SU(4) electrons at fillings 1/3, 2/3 and 4/3 of bilayer graphene's N = 2 Landau level, with softened Coulomb repulsion

Electrons with four degenerate flavours on the infinite plane are confined to bilayer graphene's N = 2 Landau level, with ν particles per flux quantum. Lengths are in magnetic lengths ℓ, and energies in e²/ℓ. The Coulomb law is softened over a length 0.8. The pair potential is v(r) = 1/√(r² + 0.64), with transform v̂(k) = 2π exp(−0.8k)/k. The level's form factor is F = 1 − (1/2)x + (1/16)x², with x = k². We bound ε, the least interaction energy per particle less the uniform mean field, over all flavour states, in this projected model.

Bounds are rounded outwards: lower ones and their terms down, and upper ones (the trial states' energies) up. Gaps and percentages come from the printed numbers.

The guiding centres Rⱼ have a structure factor s = ⟨|Σⱼ exp(ik·Rⱼ)|²⟩/N ≥ 0, averaged over angles and without the mean density's peak. Write x = k² and [f] = ∫s f exp(−x/2) dx. A particle has on average aₘ = 2ν − 2(−1)ᵐ + [Lₘ] ≥ 0 partners of relative angular momentum m, with Laguerre's Lₘ(x). Swapping a pair's flavours gives −(−1)ᵐ, so the SU(4) generators' structure factor, also nonnegative, has moments [Lₘ]′ = 15/2 − (5/4)aₘ for even m and −15/2 + (3/4)aₘ for odd m. With U = (1 − (1/2)x + (1/16)x²)² v̂/(4π), ε = ε₀ + [U]/2, where ε₀ = −½∫U exp(−x/2) dx = −0.25478, rounded down. Since s ≥ 0, any W ≤ U has [W] ≤ [U], and any Y ≥ 0 has [Y] ≥ 0. A certificate is a W whose moment the constraints bound from below. Interval arithmetic proves each inequality for all x > 0.

ν = 1/3.
W = 0.0192L₀ + 0.0095L₁ + 0.0039L₂ + 0.0001L₃ = 0.0327 − 0.0176x + 0.0042x²/2 − 0.0001x³/6 ≤ U

x | 0.5 | 1 | 2.4 | 4 | 7.5 | 10 | 15
U | 0.2354 | 0.0711 | 0.0024 | 0 | 0.0120 | 0.0638 | 0.3332
W | 0.0244 | 0.0172 | 0.0023 | −0.0052 | 0.0118 | 0.0500 | 0.1850

So [W] = 0.027 − 0.0654ν + 0.0192a₀ + 0.0095a₁ + 0.0039a₂ + 0.0001a₃, and ε ≥ −0.25478 + 0.00260 = −0.25218.

ν = 2/3. No short certificate was found that gains much.

ν = 4/3. No short certificate was found that gains much.

Upper bounds come from Hartree–Fock states with full flavours and one partly filled. Uniform occupation f of a flavour gives its particles fε₀.

State | ν = 1/3 | ν = 2/3 | ν = 4/3
uniform occupation | −0.0849 | −0.1698 | −0.2123
stripes | −0.2146 (period 5) | −0.2347 (period 5) | −0.2447 (period 5)
triangular Wigner crystal | −0.2305 | −0.2426 (of holes) | −0.2487
triangular crystal of 2-particle bubbles | −0.2202 | −0.2375 (of holes) | −0.2461
triangular crystal of 3-particle bubbles | −0.1969 | −0.2258 (of holes) | −0.2403
triangular crystal of 4-particle bubbles | −0.1698 | −0.2123 (of holes) | −0.2335

Optimized lower bounds follow, first from the pair constraints up to a given m, and last with one group of them left out.

Constraints | ν = 1/3 | ν = 2/3 | ν = 4/3 | Time
s ≥ 0 alone | −0.2548 | −0.2548 | −0.2548 | –
m ≤ 1 | −0.2546 | −0.2548 | −0.2548 | 0.04 s
m ≤ 3 | −0.2522 | −0.2548 | −0.2548 | 0.1 s
m ≤ 5 | −0.2520 | −0.2548 | −0.2548 | 0.08 s
m ≤ 7 | −0.2520 | −0.2548 | −0.2548 | 0.09 s
m ≤ 11 | −0.2519 | −0.2548 | −0.2548 | 0.2 s
m ≤ 15 | −0.2518 | −0.2548 | −0.2548 | 0.3 s
m ≤ 19 | −0.2518 | −0.2548 | −0.2548 | 0.3 s
m ≤ 18 without aₘ ≥ 0 | −0.2548 | −0.2548 | −0.2548 | –
m ≤ 19 without the flavour channel | −0.2518 | −0.2548 | −0.2548 | –

With gaps relative to the best trial energy:
At ν = 1/3, −0.2518 ≤ ε ≤ −0.2305 (9.2%); at maximal polarization, the pair constraints of the one partly filled flavour give ε ≥ −0.2517.
At ν = 2/3, −0.2548 ≤ ε ≤ −0.2426 (5.0%); at maximal polarization, the pair constraints of the one partly filled flavour give ε ≥ −0.2532.
At ν = 4/3, −0.2548 ≤ ε ≤ −0.2487 (2.5%); at maximal polarization, the pair constraints of the one partly filled flavour give ε ≥ −0.2540.

The first amplitudes at the relaxations' optima are uncertified, and 0 means under 0.0005. They're left out for ν = 2/3 and ν = 4/3.

m | 0 | 1 | 2 | 3 | 4 | 5 | 6 | 7
pseudopotential Vₘ | 0.461 | 0.382 | 0.325 | 0.281 | 0.250 | 0.225 | 0.206 | 0.190
ν = 1/3: aₘ with pair constraints | 0 | 0 | 0 | 0.64 | 0 | 2.92 | 2.82 | 0
in the best trial state | 0 | 0.28 | 0 | 1.40 | 0 | 2.08 | 0 | 1.52